N–D stretches of N-methylurea, deuterated, with 3 quanta

In N-methylurea (SMILES CNC(N)=O), with the dihedral O–C–N–C near 5°, take 2 N–D bonds that share their N atom (with D in place of H), namely those of the ND₂ group, and no other motion. With Δrᵢ a bond's extension and Morse parameters a = (2.11, 2.14) Å⁻¹, let xᵢ = aᵢΔrᵢ ∈ ℝ, pᵢ = −i∂/∂xᵢ and yᵢ = 1 − exp(−xᵢ). Masses, angles and B3LYP/def2-SVP force constants, rounded, give in cm⁻¹

H = 42.6p₁² + 43.8p₂² − 4.52p₁p₂ + 41800y₁² + 40100y₂² − 420y₁y₂.

With eigenvalues E₀ ≤ E₁ ≤ … counted by multiplicity, enclose the cluster E₆ to E₉, in which the bonds share 3 quanta. All claims are about this model, not about experiment.

Bounds, including derived ones and the highest Ritz value, are rounded outwards (lower ones down, upper ones up), and the fraction paid for each cross term is rounded up. Percentages come from the printed numbers.

Uncoupled, the Morse levels are 2668.842(v + ½) − 42.6(v + ½)² for bond 1 and 2650.570(v + ½) − 43.8(v + ½)² for bond 2. In products of those states the cluster's diagonal energies are 10132.7 for |30⟩; 10281.5 for |21⟩; 10258.4 for |12⟩; 10063.4 for |03⟩. Moving one quantum gives elements such as ⟨30|H|21⟩ = −119.5, ⟨21|H|12⟩ = −138.0 and ⟨12|H|03⟩ = −119.3; for harmonic bonds 1 and 2 with a single quantum it would be −2.26·30.79 − 210/30.79 = −76.4, where 30.79 is the geometric mean of √(41800/42.6) and √(40100/43.8). The eigenvalues of this block are the usual local-mode estimate, and are not bounds.

To count levels, pay for each cross term out of its two squares (2|ab| ≤ a² + b²). That leaves 0.947 of the pᵢ² terms and 0.994 of the yᵢ² terms, so H is at least a sum of Morse oscillators with levels 2589.352(v + ½) − 40.3422(v + ½)² for bond 1 and 2571.624(v + ½) − 41.4786(v + ½)² for bond 2. It gives E₆ ≥ 9777.1, which is 201 too low. But it has just 10 states with at most 3 quanta, and the lowest of the others, |04⟩, proves E₁₀ ≥ 12016.9.

That is 1568 above the highest Ritz value in those 10 products, 10448.71, so Temple's inequality, with that Ritz vector's variance, gives E₉ ≥ 10436.51. For the other levels it would divide by spacings inside the cluster. Lehmann's method needs only the outer gap: if (H − λ)(H − 12016.9) is negative on a j-dimensional space, then E_(10−j) > λ. The table gives the distance between Lehmann's and Ritz's bounds before rounding (but with their floating-point margins), for three levels and for the widest in the cluster, which is also given relative to the cluster's spread of 466.

quanta in the basis | functions | E₀ | E₆ | E₉ | widest | widest/spread | time
≤ 3 | 10 | 0.0013 | 8.5 | 12 | 12 | 2.6% | 20 ms
≤ 5 | 21 | 8.9×10⁻⁶ | 1.5 | 0.41 | 1.5 | 0.32% | 30 ms
≤ 7 | 36 | 2.6×10⁻⁷ | 0.011 | 0.0086 | 0.011 | 0.0024% | 30 ms
≤ 9 | 55 | 1.7×10⁻⁷ | 0.00023 | 0.00018 | 0.00027 | 5.8×10⁻⁵% | 50 ms

The best enclosures are 2637.26980 ≤ E₀ ≤ 2637.26981 and the following. The last column is the Ritz state's weight on products with all quanta in one bond, uncertified.

level | enclosure | block's eigenvalue | which is | weight
E₆ | [9978.05076, 9978.05100] | 9980.92 | too high | 0.63
E₇ | [10064.2403, 10064.2407] | 10067.33 | too high | 0.83
E₈ | [10237.0050, 10237.0053] | 10240.36 | too high | 0.44
E₉ | [10444.5247, 10444.5250] | 10447.42 | too high | 0.10

The same calculation encloses the lower clusters. The lowest 2 levels of a cluster span [146.91, 146.92] with 1 quantum, [113.51, 113.52] with 2 and [86.189, 86.190] with 3. So for these N–D bonds the span provably shrinks from 1 to 3 quanta.

Gaps and ratios use the printed bounds unless stated. Intermediate decimals and uncertified values are each rounded from full precision.